Metropolis dynamics of an Ising chain with second-neighbour coupling

Each site of an infinite chain has a spin + or −. A configuration's weight has a factor 2 for each pair of equal neighbours, 2/3 for each equal pair at distance 2 and 4 for each + spin. Each site flips at the rate min(1, new weight/old weight). Bound the generator's gap Δ in equilibrium.

All bounds are rounded outwards (lower ones down, upper ones up), and the certificate's g − Σa is rounded down. The percentage width comes from the printed bounds.

Minus the generator is H = Σhᵢ, where hᵢ flips site i (the dot), and is a projector times the sum g of its two rates:
context | + → − | − → + | g
++·++ | 9/64 | 1 | 73/64
++·+− −+·++ | 1/16 | 1 | 17/16
++·−+ +−·++ | 9/16 | 1 | 25/16
++·−− +−·+− −+·−+ −−·++ | 1/4 | 1 | 5/4
+−·−+ | 1 | 4/9 | 13/9
+−·−− −−·−+ | 1 | 1 | 2
−+·+− | 1/36 | 1 | 37/36
−+·−− −−·+− | 1/9 | 1 | 10/9
−−·−− | 4/9 | 1 | 13/9

Path coupling gives Δ ≥ κ if a one-site difference between two copies always heals faster, by κ, than it spreads. It spreads to a neighbour at the difference of that neighbour's two flip rates. The worst contexts, one for each net rate:
context | healing rate | spreading rates at offsets −2,−1,1,2 | net
+−−+·+++− | 17/16 | 0, 3/4, 27/64, 5/144 | −83/576
++−+·+−−+ | 37/36 | 0, 7/16, 3/4, 0 | −23/144
++++·+−−+ | 17/16 | 5/64, 27/64, 3/4, 0 | −3/16
++−+·−−++ | 10/9 | 0, 3/4, 5/9, 0 | −7/36
+−−+·+−−+ | 37/36 | 0, 3/4, 3/4, 0 | −17/36
So it fails.

On 2 free sites (in parentheses) between fixed ones, the slowest blocks of H are
++(++,+−,−+,−−)++: [[18,−9,−9,0], [−64,100,0,−36], [−64,0,100,−36], [0,−64,−64,128]]/64, characteristic polynomial x(16x − 25)(512x² − 1968x + 1393), eigenvalues 0, 0.936, 25/16, 2.91
++(++,+−,−+,−−)+− (and 1 more with this spectrum): [[13,−4,−9,0], [−64,100,0,−36], [−64,0,80,−16], [0,−64,−64,128]]/64, characteristic polynomial x(4096x³ − 20544x² + 30884x − 14265), eigenvalues 0, 0.935, 1.38, 2.70
−+(++,+−,−+,−−)+−: [[2,−1,−1,0], [−16,20,0,−4], [−16,0,20,−4], [0,−16,−16,32]]/16, characteristic polynomial x(4x − 5)(32x² − 108x + 73), eigenvalues 0, (27 − √145)/16, 5/4, (27 + √145)/16
−−(++,+−,−+,−−)−−: [[2,−1,−1,0], [−9,13,0,−4], [−9,0,13,−4], [0,−9,−9,18]]/9, characteristic polynomial x(9x − 13)(81x² − 297x + 206), eigenvalues 0, (33 − √265)/18, 13/9, (33 + √265)/18

On 3 free sites, the slowest blocks of H are
++(+++,++−,+−+,+−−,−++,−+−,−−+,−−−)+− (and 1 more with this spectrum): [[198,−36,−81,0,−81,0,0,0], [−576,936,0,−324,0,−36,0,0], [−576,0,1044,−144,0,0,−324,0], [0,−576,−576,1296,0,0,0,−144], [−576,0,0,0,916,−16,−324,0], [0,−576,0,0,−576,1728,0,−576], [0,0,−576,0,−576,0,1216,−64], [0,0,0,−576,0,−256,−576,1408]]/576, eigenvalues 0, 0.899, 1.08, 1.66, 2.07, …
−+(+++,++−,+−+,+−−,−++,−+−,−−+,−−−)+−: [[153,−36,−81,0,−36,0,0,0], [−576,916,0,−324,0,−16,0,0], [−576,0,864,−144,0,0,−144,0], [0,−576,−576,1216,0,0,0,−64], [−576,0,0,0,916,−16,−324,0], [0,−576,0,0,−576,1728,0,−576], [0,0,−576,0,−576,0,1216,−64], [0,0,0,−576,0,−256,−576,1408]]/576, eigenvalues 0, 0.898, 1.06, 1.52, 2.04, …

A short certificate, checked exactly, is M = 0.5{h₁,h₂} + 0.5{h₂,h₃} + {h₁,h₃} + ΣᵢΣ_P aᵢ(P) g(P) Pᵢ ≥ 0, where h = Σg(P) P, with one projector P for each context:
context | g | a₁, a₂, a₃ | g − Σa
++·++ | 73/64 | 0.1, 0.14, 0.09 | 0.810625
++·+− | 17/16 | 0.03, 0.13, 0.09 | 0.8125
++·−+ | 25/16 | 0.25, 0.3, 0.2 | 0.8125
++·−− | 5/4 | 0.15, 0.15, 0.14 | 0.81
+−·++ | 25/16 | 0.21, 0.29, 0.25 | 0.8125
+−·+− | 5/4 | 0.4, 0.01, 0.03 | 0.81
+−·−+ | 13/9 | 0.6, −0.4, 0.43 | 0.814
+−·−−, −−·−+ | 2 | 0.5, 0.22, 0.47 | 0.81
−+·++ | 17/16 | 0.09, 0.13, 0.03 | 0.8125
−+·+− | 37/36 | −0.14, 0.49, −0.14 | 0.817
−+·−+ | 5/4 | 0.05, 0.01, 0.38 | 0.81
−+·−− | 10/9 | 0.15, −0.1, 0.25 | 0.811
−−·++ | 5/4 | 0.11, 0.17, 0.16 | 0.81
−−·+− | 10/9 | 0.29, −0.13, 0.14 | 0.811
−−·−− | 13/9 | 0.2, 0.4, 0.03 | 0.814
The anticommutators have total weight 1 at each distance up to 2, as in H², and farther terms commute and have products ≥ 0. So the translates of M add up to at most H² − 0.81H, and Δ ≥ 0.81.

The transfer matrix on ++, +−, −+, −− is [[16,3,0,0], [0,0,8,6], [24,2,0,0], [0,0,12,4]]/3. From 81x⁴ − 540x³ + 432x² − 1200x − 1600 = 0 its top eigenvalue is 6.273, with left vector (1, 0.1719, 0.1175, 0.06960) and right (1, 0.9396, 1.375, 1.114). Unrounded, these give P(+++) = 0.60706, P(++−) = 0.10695, P(+−+) = 0.07175, P(+−−) = 0.04358, P(−++) = 0.10695, P(−+−) = 0.00837, P(−−+) = 0.04358, P(−−−) = 0.01176.

Upper bounds. A test function Σₓe^(ikx)uₓ gives Δ ≤ f/S, its Dirichlet form over its variance, per site. Below, [w] is 1 where the string w occurs and 0 elsewhere. For u = spin at k = π/3, f sums probability × rate × |change|² over one direction of each move that contributes: +(−→+) 0.1153 × 1 × 4; −(−→+)+ 0.04358 × 1 × 4; +−(−→+)−+ 0.007294 × 4/9 × 4; +−(−→+)−− 0.001969 × 1 × 4; −−(−→+)− 0.002500 × 1 × 4. S is the Fourier sum of the covariances at all distances, and both come from unrounded values. The best few distinct bounds from each length of string, with k the best multiple of π/2 or π/3 for each u:
u | mean | covariance at distance 0, 1, … | k | S | f | Δ ≤
spin | 0.659 | 0.566, 0.105, −0.0360 | π/3 | 0.743 | 0.666 | 0.897
[++] | 0.714 | 0.204, 0.0972, 0.00632 | π/3 | 0.3171 | 0.3024 | 0.954
[+−] | 0.115 | 0.102, −0.0133, −0.00809 | π/3 | 0.0979 | 0.123 | 1.26
[+++] | 0.607 | 0.239, 0.148, 0.0703 | 0 | 0.668 | 0.675 | 1.02
[++−] | 0.107 | 0.0955, −0.0114, −0.0114 | π/3 | 0.09936 | 0.1233 | 1.25
[++++] | 0.516 | 0.250, 0.172, 0.107, 0.0508 | 0 | 0.905 | 0.964 | 1.07
Optimizing u on 3, 4, 5, 7, 9 sites (4, 8, 16, 64, 256 parameters, 0.4 s) gives Δ ≤ 0.8767, 0.8743, 0.87405, 0.87402, 0.87402 at k = 7π/24.

Lower bounds. Let εₘ be the least nonzero level of m consecutive terms with the worst fixed boundary. Terms more than 2 apart commute, so their products are ≥ 0, and ‖h‖ ≤ 2. Squaring the block and adding its translates, as Knabe did, then gives Δ ≥ (mεₘ − 2² × 2)/(m − 2), which no length below makes positive. More flexibly, a semidefinite program makes Σᵢⱼhᵢhⱼ/(m − |i − j|) − γΣhᵢ/m + Y⊗1 − 1⊗Y ≥ 0 on the block, where Y acts on the excited states of m − 1 terms, within each class of strings that they connect. Over all translates Y cancels and only distant products are missing, so H² ≥ γH and Δ ≥ γ.
m | largest matrix | εₘ ≥ | that boundary | unknowns in Y | γ | seconds
3 | 8 | 0.8975 | −+…+− | 96 | 0.834 | 0.07
4 | 16 | 0.8909 | −+…+− | 448 | 0.8703 | 0.1
5 | 32 | 0.8966 | −+…+− | 1920 | 0.87306 | 2
6 | 64 | 0.8871 | ++…++ | – | not run | 0.03
7 | 128 | 0.8840 | ++…+− | – | not run | 0.1
8 | 256 | 0.8838 | −+…+− | – | not run | 0.5

What mattered at m = 5. Each version of that inequality is limited by a worst block state (uncertified), whose products at distance 0, 1, … add up to about the best γ, in units of its energy. With Y = 0 it has 20, 30, <1, 30, 20% of its energy on successive terms, whereas Y forces equal shares.
version | % of its energy in the leading contexts | products by distance | γ
Y = 0 | ++·++: 58, ++·−+: 14, +−·++: 14, ++·−−: 3, the rest: 11 | 1.269, −0.342, −0.146, 0.001, ≈0 | 0.781
no products beyond distance 2 | ++·++: 50, ++·−+: 13, +−·++: 13, ++·−−: 5, the rest: 19 | 1.277, −0.321, −0.106 | 0.849
full | ++·++: 47, ++·−+: 14, +−·++: 14, ++·−−: 5, the rest: 20 | 1.279, −0.325, −0.086, 0.004, 0.0003 | 0.87306

So 0.87306 ≤ Δ ≤ 0.87402, a width of 0.11% of the upper bound.